What an optimal P, Q and G certificate looks like

Example 1: nitrosyl fluoride with its O–N–F angle at 100°, in 6-31+G

Nitrosyl fluoride (FNO, SMILES O=NF), with its O–N–F angle set to 100°. Its nuclei are fixed at these points, in Å:
O −0.458 −0.909 0
N 0.523 −0.331 0
F 0 1.066 0
We keep 18 electrons in 36 localized RHF/6-31+G orbitals, and freeze 6 core electrons. Filled in Hartree–Fock: 1 = sp(O), 2 = p(O), 3 = σ(O–N), 4 = πz(O–N), 5 = sp(N), 6 = σ(N–F), 7 = s(F), 8 = p(F), 9 = pz(F). Empty: 10 = σ*(O–N), 11 = πz*(O–N), 12 = σ*(N–F). Outer (empty, and beyond the valence shells): 13–20 = s, s′, px, py, pz, px′, py′, pz′ on O; 21–28 = s, s′, px, py, pz, px′, py′, pz′ on N; 29–36 = s, s′, px, py, pz, px′, py′, pz′ on F.

H is the Hamiltonian in these orbitals, defined by its integrals rounded to doubles, and E₀ is its lowest singlet energy, in this finite basis and not the continuum. Energies are in millihartree, measured from the Hartree–Fock energy, rounded to −228.51509 hartree. Hartree–Fock means the solution that our iterations reach, which need not be the lowest. Bounds are proved, rounding errors included, and other numbers are only computed. The bounds are rounded outwards, and the windows between them come from the printed numbers. A solve can stop short of its optimum, usually by under 0.1 millihartree, so two solves of the same program can differ slightly.

A lower bound L comes from a semidefinite program that writes H − L as a sum of squares, plus terms that vanish at this electron number and spin. The P, Q and G conditions supply the squares O†O in which O is a sum of terms a_p a_q (P), of terms a†_p a†_q (Q), or of terms a†_p a_q and a constant (G).

An upper bound comes from a trial state, for which we try two or more choices of orbitals and starting point, suggested by a rough solve of a larger program that also has squares of cubic operators, and keep the most promising. Apart from the bound, we compute the state's second-order perturbation correction, from a random sample of its terms if there are too many to sum.

A selected-CI trial state of about 1 million determinants in natural orbitals gives E₀ ≤ −401.2, and second-order perturbation theory would lower its energy by 9.1. P, Q and G give E₀ ≥ −507.6, so the window between the bounds is 106.4 wide.

Each condition splits into blocks by the spin of O. Singlet P has the terms b(p,q) = (a_p↑ a_q↓ + a_q↑ a_p↓)/√2 and b(p,p) = a_p↑ a_p↓, and singlet Q has their adjoints. Singlet G has e(p,q) = (a†_p↑ a_q↑ + a†_p↓ a_q↓)/√2. For a triplet block we show one spin component, which carries the weight of all three. Every term of G has its Hartree–Fock mean subtracted. A block's weight is the sum of its squared coefficients, its rank counts its orthogonal squares that weigh over 1 millihartree, and its slack is the mean of its squares in the trial state. The slacks add up to the window, apart from rounding. A spin multiplet of squares counts once in the rank, and in full in the weight.
block | rank | weight | slack
singlet P | 363 | 30000 | 8.19
triplet P | 300 | 66000 | 10.30
singlet Q | 33 | 3700 | 9.57
triplet Q | 13 | 1700 | 3.84
singlet G | 259 | 48000 | 57.62
triplet G | 163 | 22000 | 16.80

Let Z be a block's Gram matrix, so that its squares sum to Σ Z_AB A†B over its terms A and B. A term's weight is Z_AA. Completing the square on A splits off Z_AA O†O, with O = Σ_B (Z_AB/Z_AA) B. The bound is tight only if O nearly annihilates the ground state. If Hartree–Fock dominates that state, O is built mostly of terms that annihilate Hartree–Fock, and uses the other terms X to cancel what correlation leaves. If X is nearly orthogonal to the rest of those, its best coefficient is about −Σ_B c_B ⟨X†B⟩/⟨X†X⟩, where the c_B are the coefficients of the terms that annihilate Hartree–Fock. Below, means are in the trial state, in thousandths.

Singlet P. Here are some of its heaviest terms.
term | orbitals | weight
b(35,32) | outer py′(F) and outer py(F) | 200
b(28,22) | outer pz′(N) and outer s′(N) | 190
b(26,26) | outer px′(N) | 190
b(28,28) | outer pz′(N) | 180
b(30,29) | outer s′(F) and outer s(F) | 180
b(20,17) | outer pz′(O) and outer pz(O) | 170
b(19,16) | outer py′(O) and outer py(O) | 170
b(27,26) | outer py′(N) and outer px′(N) | 170

Complete the square on b(35,32). The largest term of O that doesn't annihilate Hartree–Fock is X = b(7,7), for s(F), with ⟨X†X⟩ = 988. The largest that do are these.
term B | orbitals | coefficient | ⟨B†B⟩ | ⟨X†B⟩
b(35,32) | outer py′(F) and outer py(F) | 1.00 | 0.27 | 6
b(34,31) | outer px′(F) and outer px(F) | 0.21 | 0.55 | 5
b(36,33) | outer pz′(F) and outer pz(F) | 0.20 | 0.61 | 5
b(30,29) | outer s′(F) and outer s(F) | 0.20 | 0.062 | 5
b(32,30) | outer py(F) and outer s′(F) | 0.19 | 0.036 | 2
b(29,29) | outer s(F) | −0.17 | 0.58 | −16
b(32,29) | outer py(F) and outer s(F) | −0.17 | 0.53 | −12
b(30,7) | outer s′(F) and s(F) | 0.15 | 0.78 | 6
These suggest −(1.00·6 + 0.21·5 + 0.20·5 + 0.20·5 + 0.19·2 + 0.17·16 + 0.17·12 + 0.15·6)/988 = −0.015 for the coefficient of X, and the certificate has −0.034.
With only the terms that annihilate Hartree–Fock, ⟨O†O⟩ would be 2.3. With all its terms it is 0.62.

Complete the square on b(26,26). The largest term of O that doesn't annihilate Hartree–Fock is X = b(5,5), for sp(N), with ⟨X†X⟩ = 974. The largest that do are these.
term B | orbitals | coefficient | ⟨B†B⟩ | ⟨X†B⟩
b(26,26) | outer px′(N) | 1.00 | 0.010 | −2
b(26,22) | outer px′(N) and outer s′(N) | 0.19 | 0.012 | −2
b(26,15) | outer px′(N) and outer px(O) | −0.16 | 0.039 | 0
b(26,23) | outer px′(N) and outer px(N) | 0.15 | 0.064 | 7
b(23,23) | outer px(N) | 0.14 | 0.42 | −18
b(26,14) | outer px′(N) and outer s′(O) | 0.13 | 0.0041 | 1
b(22,22) | outer s′(N) | 0.12 | 0.016 | −3
b(26,13) | outer px′(N) and outer s(O) | 0.11 | 0.052 | 1
These suggest −(−1.00·2 − 0.19·2 + 0.15·7 − 0.14·18 + 0.13·1 − 0.12·3 + 0.11·1)/974 = 0.004 for the coefficient of X, and the certificate has 0.016.
With only the terms that annihilate Hartree–Fock, ⟨O†O⟩ would be 0.17. With all its terms it is 0.08.

Triplet P. Here are some of its heaviest terms.
term | orbitals | weight
a36↑ a9↑ | outer pz′(F) and pz(F) | 1100
a34↑ a8↑ | outer px′(F) and p(F) | 1000
a14↑ a1↑ | outer s′(O) and sp(O) | 760
a30↑ a7↑ | outer s′(F) and s(F) | 720
a19↑ a2↑ | outer py′(O) and p(O) | 700
a20↑ a4↑ | outer pz′(O) and πz(O–N) | 610
a30↑ a8↑ | outer s′(F) and p(F) | 600
a35↑ a6↑ | outer py′(F) and σ(N–F) | 600

Complete the square on a36↑ a9↑. Its largest terms are these.
term B | orbitals | coefficient | ⟨B†B⟩
a36↑ a9↑ | outer pz′(F) and pz(F) | 1.00 | 0.16
a30↑ a7↑ | outer s′(F) and s(F) | 0.53 | 0.55
a29↑ a7↑ | outer s(F) and s(F) | −0.40 | 1.2
a33↑ a9↑ | outer pz(F) and pz(F) | −0.38 | 0.51
a34↑ a8↑ | outer px′(F) and p(F) | 0.31 | 0.37
a35↑ a6↑ | outer py′(F) and σ(N–F) | −0.19 | 0.75
a32↑ a6↑ | outer py(F) and σ(N–F) | 0.15 | 2.0
a30↑ a6↑ | outer s′(F) and σ(N–F) | 0.15 | 0.51
With only the terms that annihilate Hartree–Fock, ⟨O†O⟩ would be 0.28. With all its terms it is 0.26.

Complete the square on a20↑ a4↑. Its largest terms are these.
term B | orbitals | coefficient | ⟨B†B⟩
a20↑ a4↑ | outer pz′(O) and πz(O–N) | 1.00 | 0.22
a14↑ a1↑ | outer s′(O) and sp(O) | 0.60 | 0.63
a13↑ a1↑ | outer s(O) and sp(O) | −0.40 | 0.84
a14↑ a3↑ | outer s′(O) and σ(O–N) | 0.37 | 0.70
a17↑ a4↑ | outer pz(O) and πz(O–N) | −0.36 | 0.44
a19↑ a2↑ | outer py′(O) and p(O) | −0.29 | 0.45
a20↑ a11↑ | outer pz′(O) and πz*(O–N) | 0.26 | 0.024
a21↑ a1↑ | outer s(N) and sp(O) | −0.21 | 3.1
With only the terms that annihilate Hartree–Fock, ⟨O†O⟩ would be 0.35. With all its terms it is 0.35.

Singlet Q. Here are some of its heaviest terms.
term | orbitals | weight
b(1,1)† | sp(O) | 380
b(7,7)† | s(F) | 350
b(5,5)† | sp(N) | 330
b(3,3)† | σ(O–N) | 200
b(9,9)† | pz(F) | 170
b(8,7)† | p(F) and s(F) | 170
b(9,7)† | pz(F) and s(F) | 160
b(8,8)† | p(F) | 160

Complete the square on b(1,1)†. The largest term of O that doesn't annihilate Hartree–Fock is X = b(11,11)†, for πz*(O–N), with ⟨X†X⟩ = 928. The largest that do are these.
term B | orbitals | coefficient | ⟨B†B⟩ | ⟨X†B⟩
b(1,1)† | sp(O) | 1.00 | 3.3 | −27
b(2,2)† | p(O) | 0.27 | 5.7 | −14
b(4,4)† | πz(O–N) | 0.24 | 25.7 | −145
b(11,4)† | πz*(O–N) and πz(O–N) | 0.20 | 27.3 | −8
b(3,3)† | σ(O–N) | 0.17 | 3.2 | −8
b(3,1)† | σ(O–N) and sp(O) | 0.13 | 1.1 | 2
b(12,2)† | σ*(N–F) and p(O) | 0.11 | 32.3 | 2
These suggest −(−1.00·27 − 0.27·14 − 0.24·145 − 0.20·8 − 0.17·8 + 0.13·2 + 0.11·2)/928 = 0.073 for the coefficient of X, and the certificate has 0.106.
With only the terms that annihilate Hartree–Fock, ⟨O†O⟩ would be 10.5. With all its terms it is 3.9.

Triplet Q. Here are some of its heaviest terms.
term | orbitals | weight
a†10↑ a†3↑ | σ*(O–N) and σ(O–N) | 320
a†12↑ a†6↑ | σ*(N–F) and σ(N–F) | 220
a†11↑ a†4↑ | πz*(O–N) and πz(O–N) | 220
a†9↑ a†8↑ | pz(F) and p(F) | 99
a†11↑ a†3↑ | πz*(O–N) and σ(O–N) | 98
a†9↑ a†6↑ | pz(F) and σ(N–F) | 97
a†12↑ a†2↑ | σ*(N–F) and p(O) | 58
a†8↑ a†6↑ | p(F) and σ(N–F) | 58

Complete the square on a†10↑ a†3↑. The largest term of O that doesn't annihilate Hartree–Fock is X = a†20↑ a†11↑, for outer pz′(O) and πz*(O–N), with ⟨X†X⟩ = 948. The largest that do are these.
term B | orbitals | coefficient | ⟨B†B⟩ | ⟨X†B⟩
a†10↑ a†3↑ | σ*(O–N) and σ(O–N) | 1.00 | 2.5 | 0
a†11↑ a†4↑ | πz*(O–N) and πz(O–N) | 0.76 | 6.4 | 9
a†12↑ a†2↑ | σ*(N–F) and p(O) | 0.36 | 7.4 | 0
a†12↑ a†6↑ | σ*(N–F) and σ(N–F) | −0.36 | 5.0 | 0
a†10↑ a†1↑ | σ*(O–N) and sp(O) | 0.16 | 7.3 | 0
a†13↑ a†1↑ | outer s(O) and sp(O) | −0.13 | 6.5 | 0
a†14↑ a†3↑ | outer s′(O) and σ(O–N) | 0.09 | 11.4 | 0
a†10↑ a†6↑ | σ*(O–N) and σ(N–F) | 0.08 | 28.3 | 0
These suggest −(0.76·9)/948 = −0.007 for the coefficient of X, and the certificate has −0.008.
With only the terms that annihilate Hartree–Fock, ⟨O†O⟩ would be 4.7. With all its terms it is 4.5.

Singlet G. Here are some of its heaviest terms.
term | orbitals | weight
e(3,10) | σ*(O–N) → σ(O–N) | 980
e(9,36) | outer pz′(F) → pz(F) | 700
e(8,34) | outer px′(F) → p(F) | 650
e(7,29) | outer s(F) → s(F) | 620
e(7,30) | outer s′(F) → s(F) | 610
e(6,12) | σ*(N–F) → σ(N–F) | 520
e(1,14) | outer s′(O) → sp(O) | 520
e(7,7) | s(F) | 500

Complete the square on e(3,10). The largest term of O that doesn't annihilate Hartree–Fock is X = e(11,4), for πz(O–N) → πz*(O–N), with ⟨X†X⟩ = 953. The largest that do are these.
term B | orbitals | coefficient | ⟨B†B⟩ | ⟨X†B⟩
e(3,10) | σ*(O–N) → σ(O–N) | 1.00 | 14.3 | −74
e(4,11) | πz*(O–N) → πz(O–N) | 0.32 | 46.9 | −145
e(1,1) | sp(O) | 0.26 | 12.5 | −1
e(2,2) | p(O) | 0.23 | 30.9 | −8
e(5,5) | sp(N) | −0.21 | 26.0 | 1
e(2,12) | σ*(N–F) → p(O) | 0.20 | 30.2 | −92
These suggest −(−1.00·74 − 0.32·145 − 0.26·1 − 0.23·8 − 0.21·1 − 0.20·92)/953 = 0.148 for the coefficient of X, and the certificate has 0.195.
With only the terms that annihilate Hartree–Fock, ⟨O†O⟩ would be 73.5. With all its terms it is 3.4.

Complete the square on e(6,12). The largest term of O that doesn't annihilate Hartree–Fock is X = e(12,6), for σ(N–F) → σ*(N–F), with ⟨X†X⟩ = 952. The largest that do are these.
term B | orbitals | coefficient | ⟨B†B⟩ | ⟨X†B⟩
e(6,12) | σ*(N–F) → σ(N–F) | 1.00 | 31.2 | −107
e(7,7) | s(F) | −0.69 | 8.2 | 1
e(8,8) | p(F) | −0.59 | 13.2 | 1
e(9,9) | pz(F) | −0.56 | 21.2 | 5
e(5,5) | sp(N) | 0.41 | 26.0 | −1
e(12,35) | outer py′(F) → σ*(N–F) | −0.38 | 1.5 | −9
e(3,3) | σ(O–N) | 0.38 | 14.7 | 0
These suggest −(−1.00·107 − 0.69·1 − 0.59·1 − 0.56·5 − 0.41·1 + 0.38·9)/952 = 0.114 for the coefficient of X, and the certificate has 0.258.
With only the terms that annihilate Hartree–Fock, ⟨O†O⟩ would be 115. With all its terms it is 9.2.

Triplet G. Here are some of its heaviest terms.
term | orbitals | weight
a†3↓ a10↑ | σ*(O–N) → σ(O–N) | 410
a†9↓ a36↑ | outer pz′(F) → pz(F) | 400
a†8↓ a34↑ | outer px′(F) → p(F) | 390
a†7↓ a30↑ | outer s′(F) → s(F) | 360
a†1↓ a14↑ | outer s′(O) → sp(O) | 300
a†7↓ a7↑ | s(F) | 290
a†6↓ a35↑ | outer py′(F) → σ(N–F) | 270
a†2↓ a19↑ | outer py′(O) → p(O) | 260

Complete the square on a†3↓ a10↑. The largest term of O that doesn't annihilate Hartree–Fock is X = a†10↓ a3↑, for σ(O–N) → σ*(O–N), with ⟨X†X⟩ = 978. The largest that do are these.
term B | orbitals | coefficient | ⟨B†B⟩ | ⟨X†B⟩
a†3↓ a10↑ | σ*(O–N) → σ(O–N) | 1.00 | 3.7 | 49
a†3↓ a23↑ | outer px(N) → σ(O–N) | −0.22 | 0.21 | −6
a†3↓ a15↑ | outer px(O) → σ(O–N) | −0.21 | 0.23 | −6
a†2↓ a12↑ | σ*(N–F) → p(O) | 0.19 | 5.3 | 8
a†4↓ a11↑ | πz*(O–N) → πz(O–N) | 0.19 | 26.1 | 17
a†3↓ a14↑ | outer s′(O) → σ(O–N) | 0.18 | 0.062 | 4
These suggest −(1.00·49 + 0.22·6 + 0.21·6 + 0.19·8 + 0.19·17 + 0.18·4)/978 = −0.058 for the coefficient of X, and the certificate has −0.095.
With only the terms that annihilate Hartree–Fock, ⟨O†O⟩ would be 13.2. With all its terms it is 3.1.

Complete the square on a†6↓ a35↑. The largest term of O that doesn't annihilate Hartree–Fock is X = a†33↓ a9↑, for pz(F) → outer pz(F), with ⟨X†X⟩ = 978. The largest that do are these.
term B | orbitals | coefficient | ⟨B†B⟩ | ⟨X†B⟩
a†6↓ a35↑ | outer py′(F) → σ(N–F) | 1.00 | 0.29 | 2
a†7↓ a30↑ | outer s′(F) → s(F) | −0.56 | 0.073 | −2
a†9↓ a36↑ | outer pz′(F) → pz(F) | −0.49 | 0.60 | −16
a†6↓ a30↑ | outer s′(F) → σ(N–F) | −0.47 | 0.16 | −1
a†8↓ a34↑ | outer px′(F) → p(F) | −0.44 | 0.54 | −3
a†8↓ a35↑ | outer py′(F) → p(F) | −0.31 | 0.28 | −1
a†6↓ a34↑ | outer px′(F) → σ(N–F) | −0.31 | 0.25 | −1
These suggest −(1.00·2 + 0.56·2 + 0.49·16 + 0.47·1 + 0.44·3 + 0.31·1 + 0.31·1)/978 = −0.014 for the coefficient of X, and the certificate has −0.041.
With only the terms that annihilate Hartree–Fock, ⟨O†O⟩ would be 5.7. With all its terms it is 1.8.

Example 2: dinitrogen tetroxide with its N2–N4 bond stretched to 2.55 Å, in 6-31G

The definitions and methods carry over from above, with every symbol now referring to this example.

Dinitrogen tetroxide (N₂O₄, SMILES O=[N+]([O-])[N+](=O)[O-], with its heavy atoms numbered from the left), with its N2–N4 bond stretched from 1.71 to 2.55 Å. Its nuclei are fixed at these points, in Å:
O1 0 −1.093 −1.71
N2 0 0 −1.275
O3 0 1.093 −1.71
N4 0 0 1.275
O5 0 1.093 1.71
O6 0 −1.093 1.71
We keep 34 electrons in 48 localized RHF/6-31G orbitals, and freeze 12 core electrons. Filled in Hartree–Fock: 1 = s(O1), 2 = p(O1), 3 = σ(O1–N2), 4 = πx(O1–N2), 5 = σ(N2–O3), 6 = πx(N2–O3), 7 = σ(N2–N4), 8 = s(O3), 9 = p(O3), 10 = σ(N4–O5), 11 = πx(N4–O5), 12 = σ(N4–O6), 13 = πx(N4–O6), 14 = s(O5), 15 = p(O5), 16 = s(O6), 17 = p(O6). Empty: 18 = σ*(O1–N2), 19 = πx*(O1–N2–O3), 20 = σ*(N2–O3), 21 = σ*(N2–N4), 22 = σ*(N4–O5), 23 = πx*(O5–N4–O6), 24 = σ*(N4–O6). Outer (empty, and beyond the valence shells): 25–28 = s, px, py, pz on O1; 29–32 = s, px, py, pz on N2; 33–36 = s, px, py, pz on O3; 37–40 = s, px, py, pz on N4; 41–44 = s, px, py, pz on O5; 45–48 = s, px, py, pz on O6.

Energies are in millihartree, measured from the Hartree–Fock energy, rounded to −407.69580 hartree.

A selected-CI trial state of about 1 million determinants in localized orbitals gives E₀ ≤ −800.9, and second-order perturbation theory would lower its energy by 72.9. P, Q and G give E₀ ≥ −1143.3, so the window between the bounds is 342.4 wide.

block | rank | weight | slack
singlet P | 375 | 16000 | 21.71
triplet P | 277 | 46000 | 18.64
singlet Q | 74 | 6900 | 29.53
triplet Q | 29 | 4200 | 10.40
singlet G | 418 | 73000 | 214.64
triplet G | 265 | 27000 | 47.30

Singlet P. Here are some of its heaviest terms.
term | orbitals | weight
b(33,33) | outer s(O3) | 180
b(27,27) | outer py(O1) | 170
b(28,25) | outer pz(O1) and outer s(O1) | 170
b(26,25) | outer px(O1) and outer s(O1) | 160
b(28,28) | outer pz(O1) | 160
b(26,26) | outer px(O1) | 160
b(27,25) | outer py(O1) and outer s(O1) | 150
b(40,37) | outer pz(N4) and outer s(N4) | 140

Complete the square on b(33,33). The largest term of O that doesn't annihilate Hartree–Fock is X = b(9,9), for p(O3), with ⟨X†X⟩ = 960. The largest that do are these.
term B | orbitals | coefficient | ⟨B†B⟩ | ⟨X†B⟩
b(33,33) | outer s(O3) | 1.00 | 0.59 | −8
b(34,34) | outer px(O3) | 0.46 | 0.87 | −3
b(36,36) | outer pz(O3) | 0.41 | 1.2 | −27
b(35,35) | outer py(O3) | 0.33 | 0.49 | −10
b(20,20) | σ*(N2–O3) | 0.28 | 3.9 | −15
These suggest −(−1.00·8 − 0.46·3 − 0.41·27 − 0.33·10 − 0.28·15)/960 = 0.029 for the coefficient of X, and the certificate has 0.070.
With only the terms that annihilate Hartree–Fock, ⟨O†O⟩ would be 5.2. With all its terms it is 3.5.

Complete the square on b(28,28). The largest term of O that doesn't annihilate Hartree–Fock is X = b(2,2), for p(O1), with ⟨X†X⟩ = 960. The largest that do are these.
term B | orbitals | coefficient | ⟨B†B⟩ | ⟨X†B⟩
b(28,28) | outer pz(O1) | 1.00 | 1.2 | −27
b(25,25) | outer s(O1) | 0.45 | 0.59 | −8
b(27,27) | outer py(O1) | 0.30 | 0.49 | −10
b(26,26) | outer px(O1) | 0.30 | 0.87 | −3
b(18,18) | σ*(O1–N2) | 0.16 | 3.9 | −15
b(28,25) | outer pz(O1) and outer s(O1) | −0.15 | 0.76 | −2
b(31,28) | outer py(N2) and outer pz(O1) | 0.12 | 0.039 | 4
These suggest −(−1.00·27 − 0.45·8 − 0.30·10 − 0.30·3 − 0.16·15 + 0.15·2 + 0.12·4)/960 = 0.038 for the coefficient of X, and the certificate has 0.075.
With only the terms that annihilate Hartree–Fock, ⟨O†O⟩ would be 4.6. With all its terms it is 2.9.

Triplet P. Here are some of its heaviest terms.
term | orbitals | weight
a45↑ a16↑ | outer s(O6) and s(O6) | 880
a25↑ a1↑ | outer s(O1) and s(O1) | 880
a48↑ a17↑ | outer pz(O6) and p(O6) | 760
a42↑ a11↑ | outer px(O5) and πx(N4–O5) | 750
a28↑ a2↑ | outer pz(O1) and p(O1) | 750
a25↑ a2↑ | outer s(O1) and p(O1) | 610
a45↑ a17↑ | outer s(O6) and p(O6) | 600
a41↑ a11↑ | outer s(O5) and πx(N4–O5) | 470

Complete the square on a45↑ a16↑. Its largest terms are these.
term B | orbitals | coefficient | ⟨B†B⟩
a45↑ a16↑ | outer s(O6) and s(O6) | 1.00 | 0.51
a46↑ a13↑ | outer px(O6) and πx(N4–O6) | 0.62 | 0.54
a48↑ a17↑ | outer pz(O6) and p(O6) | 0.59 | 0.80
a47↑ a16↑ | outer py(O6) and s(O6) | −0.44 | 1.3
a47↑ a17↑ | outer py(O6) and p(O6) | 0.28 | 1.4
a48↑ a16↑ | outer pz(O6) and s(O6) | 0.22 | 3.8
a24↑ a12↑ | σ*(N4–O6) and σ(N4–O6) | 0.22 | 5.2
With only the terms that annihilate Hartree–Fock, ⟨O†O⟩ would be 0.38. With all its terms it is 0.39.

Complete the square on a45↑ a17↑. The largest term of O that doesn't annihilate Hartree–Fock is X = a17↑ a15↑, for p(O6) and p(O5), with ⟨X†X⟩ = 936. The largest that do are these.
term B | orbitals | coefficient | ⟨B†B⟩
a45↑ a17↑ | outer s(O6) and p(O6) | 1.00 | 2.4
a48↑ a16↑ | outer pz(O6) and s(O6) | 0.64 | 3.8
a47↑ a16↑ | outer py(O6) and s(O6) | 0.31 | 1.3
a48↑ a12↑ | outer pz(O6) and σ(N4–O6) | 0.25 | 4.0
a45↑ a21↑ | outer s(O6) and σ*(N2–N4) | −0.22 | 0.41
None of these overlaps much with X, whose coefficient is 0.008.
With only the terms that annihilate Hartree–Fock, ⟨O†O⟩ would be 0.83. With all its terms it is 0.86.

Singlet Q. Here are some of its heaviest terms.
term | orbitals | weight
b(14,14)† | s(O5) | 390
b(1,1)† | s(O1) | 390
b(3,3)† | σ(O1–N2) | 200
b(12,12)† | σ(N4–O6) | 200
b(9,8)† | p(O3) and s(O3) | 150
b(15,14)† | p(O5) and s(O5) | 140
b(8,6)† | s(O3) and πx(N2–O3) | 130
b(14,11)† | s(O5) and πx(N4–O5) | 130

Complete the square on b(14,14)†. The largest term of O that doesn't annihilate Hartree–Fock is X = b(23,23)†, for πx*(O5–N4–O6), with ⟨X†X⟩ = 932. The largest that do are these.
term B | orbitals | coefficient | ⟨B†B⟩ | ⟨X†B⟩
b(14,14)† | s(O5) | 1.00 | 2.2 | −14
b(15,15)† | p(O5) | 0.27 | 8.9 | −3
b(11,11)† | πx(N4–O5) | 0.26 | 13.1 | −96
b(10,10)† | σ(N4–O5) | 0.17 | 3.7 | −6
b(23,11)† | πx*(O5–N4–O6) and πx(N4–O5) | 0.17 | 23.1 | 34
b(21,15)† | σ*(N2–N4) and p(O5) | −0.12 | 16.4 | −1
b(41,14)† | outer s(O5) and s(O5) | −0.10 | 7.3 | 0
These suggest −(−1.00·14 − 0.27·3 − 0.26·96 − 0.17·6 + 0.17·34 + 0.12·1)/932 = 0.037 for the coefficient of X, and the certificate has 0.069.
With only the terms that annihilate Hartree–Fock, ⟨O†O⟩ would be 7.2. With all its terms it is 5.7.

Triplet Q. Here are some of its heaviest terms.
term | orbitals | weight
a†18↑ a†3↑ | σ*(O1–N2) and σ(O1–N2) | 360
a†23↑ a†11↑ | πx*(O5–N4–O6) and πx(N4–O5) | 140
a†19↑ a†5↑ | πx*(O1–N2–O3) and σ(N2–O3) | 140
a†23↑ a†10↑ | πx*(O5–N4–O6) and σ(N4–O5) | 120
a†23↑ a†7↑ | πx*(O5–N4–O6) and σ(N2–N4) | 56
a†21↑ a†3↑ | σ*(N2–N4) and σ(O1–N2) | 36
a†21↑ a†7↑ | σ*(N2–N4) and σ(N2–N4) | 35
a†18↑ a†1↑ | σ*(O1–N2) and s(O1) | 33

Complete the square on a†18↑ a†3↑. The largest term of O that doesn't annihilate Hartree–Fock is X = a†21↑ a†18↑, for σ*(N2–N4) and σ*(O1–N2), with ⟨X†X⟩ = 828. The largest that do are these.
term B | orbitals | coefficient | ⟨B†B⟩ | ⟨X†B⟩
a†18↑ a†3↑ | σ*(O1–N2) and σ(O1–N2) | 1.00 | 2.9 | −3
a†19↑ a†4↑ | πx*(O1–N2–O3) and πx(O1–N2) | 0.45 | 5.3 | 0
a†18↑ a†1↑ | σ*(O1–N2) and s(O1) | 0.24 | 5.3 | 3
a†19↑ a†6↑ | πx*(O1–N2–O3) and πx(N2–O3) | 0.20 | 5.3 | 0
a†20↑ a†5↑ | σ*(N2–O3) and σ(N2–O3) | −0.18 | 2.9 | 0
a†21↑ a†2↑ | σ*(N2–N4) and p(O1) | −0.17 | 6.8 | −1
These suggest −(−1.00·3 + 0.24·3 + 0.17·1)/828 = 0.003 for the coefficient of X, and the certificate has 0.010.
With only the terms that annihilate Hartree–Fock, ⟨O†O⟩ would be 2.8. With all its terms it is 2.8.

Singlet G. Here are some of its heaviest terms.
term | orbitals | weight
e(12,24) | σ*(N4–O6) → σ(N4–O6) | 880
e(5,20) | σ*(N2–O3) → σ(N2–O3) | 840
e(14,41) | outer s(O5) → s(O5) | 760
e(3,3) | σ(O1–N2) | 550
e(17,48) | outer pz(O6) → p(O6) | 540
e(10,10) | σ(N4–O5) | 530
e(1,1) | s(O1) | 530
e(14,14) | s(O5) | 520

Complete the square on e(12,24). The largest term of O that doesn't annihilate Hartree–Fock is X = e(23,13), for πx(N4–O6) → πx*(O5–N4–O6), with ⟨X†X⟩ = 957. The largest that do are these.
term B | orbitals | coefficient | ⟨B†B⟩ | ⟨X†B⟩
e(12,24) | σ*(N4–O6) → σ(N4–O6) | 1.00 | 13.7 | 67
e(16,16) | s(O6) | −0.33 | 9.0 | 0
e(13,23) | πx*(O5–N4–O6) → πx(N4–O6) | −0.31 | 30.9 | −96
e(17,17) | p(O6) | −0.25 | 40.9 | −5
e(48,48) | outer pz(O6) | −0.24 | 5.6 | 0
e(46,46) | outer px(O6) | −0.24 | 4.6 | 0
e(47,47) | outer py(O6) | −0.22 | 2.8 | 0
e(12,47) | outer py(O6) → σ(N4–O6) | 0.21 | 0.94 | 5
These suggest −(1.00·67 + 0.31·96 + 0.25·5 + 0.21·5)/957 = −0.104 for the coefficient of X, and the certificate has −0.177.
With only the terms that annihilate Hartree–Fock, ⟨O†O⟩ would be 61.9. With all its terms it is 11.2.

Complete the square on e(3,3). The largest term of O that doesn't annihilate Hartree–Fock is X = e(21,7), for σ(N2–N4) → σ*(N2–N4), with ⟨X†X⟩ = 834. The largest that do are these.
term B | orbitals | coefficient | ⟨B†B⟩ | ⟨X†B⟩
e(3,3) | σ(O1–N2) | 1.00 | 13.7 | 0
e(18,18) | σ*(O1–N2) | 0.88 | 17.4 | 0
e(2,2) | p(O1) | 0.52 | 28.2 | −2
e(4,4) | πx(O1–N2) | 0.52 | 40.0 | 0
e(1,1) | s(O1) | 0.47 | 8.9 | 0
e(25,25) | outer s(O1) | 0.40 | 3.5 | 0
These suggest −(−0.52·2)/834 = 0.001 for the coefficient of X, and the certificate has 0.191.
With only the terms that annihilate Hartree–Fock, ⟨O†O⟩ would be 64.5. With all its terms it is 26.0.

Triplet G. Here are some of its heaviest terms.
term | orbitals | weight
a†12↓ a24↑ | σ*(N4–O6) → σ(N4–O6) | 350
a†5↓ a20↑ | σ*(N2–O3) → σ(N2–O3) | 340
a†8↓ a8↑ | s(O3) | 280
a†10↓ a10↑ | σ(N4–O5) | 220
a†3↓ a3↑ | σ(O1–N2) | 220
a†16↓ a45↑ | outer s(O6) → s(O6) | 220
a†1↓ a25↑ | outer s(O1) → s(O1) | 210
a†17↓ a48↑ | outer pz(O6) → p(O6) | 200

Complete the square on a†12↓ a24↑. The largest term of O that doesn't annihilate Hartree–Fock is X = a†24↓ a12↑, for σ(N4–O6) → σ*(N4–O6), with ⟨X†X⟩ = 974. The largest that do are these.
term B | orbitals | coefficient | ⟨B†B⟩ | ⟨X†B⟩
a†12↓ a24↑ | σ*(N4–O6) → σ(N4–O6) | 1.00 | 3.8 | 51
a†12↓ a47↑ | outer py(O6) → σ(N4–O6) | 0.26 | 0.25 | 6
a†13↓ a46↑ | outer px(O6) → πx(N4–O6) | 0.22 | 1.5 | 5
a†10↓ a22↑ | σ*(N4–O5) → σ(N4–O5) | 0.21 | 3.8 | 4
a†12↓ a37↑ | outer s(N4) → σ(N4–O6) | −0.20 | 0.16 | −3
These suggest −(1.00·51 + 0.26·6 + 0.22·5 + 0.21·4 + 0.20·3)/974 = −0.057 for the coefficient of X, and the certificate has −0.104.
With only the terms that annihilate Hartree–Fock, ⟨O†O⟩ would be 10.8. With all its terms it is 6.0.

Complete the square on a†8↓ a8↑. The largest term of O that doesn't annihilate Hartree–Fock is X = a†21↓ a7↑, for σ(N2–N4) → σ*(N2–N4), with ⟨X†X⟩ = 829. The largest that do are these.
term B | orbitals | coefficient | ⟨B†B⟩ | ⟨X†B⟩
a†8↓ a8↑ | s(O3) | 1.00 | 4.5 | 0
a†33↓ a33↑ | outer s(O3) | 0.51 | 2.3 | 0
a†5↓ a8↑ | s(O3) → σ(N2–O3) | 0.35 | 10.1 | 0
a†5↓ a5↑ | σ(N2–O3) | 0.22 | 7.4 | 0
a†20↓ a20↑ | σ*(N2–O3) | 0.20 | 9.5 | 0
a†6↓ a6↑ | πx(N2–O3) | 0.18 | 14.0 | 0
a†9↓ a9↑ | p(O3) | 0.17 | 17.0 | 1
a†35↓ a35↑ | outer py(O3) | 0.16 | 1.8 | 0
These suggest −(0.17·1)/829 = 0.000 for the coefficient of X, and the certificate has −0.013.
With only the terms that annihilate Hartree–Fock, ⟨O†O⟩ would be 3.4. With all its terms it is 3.2.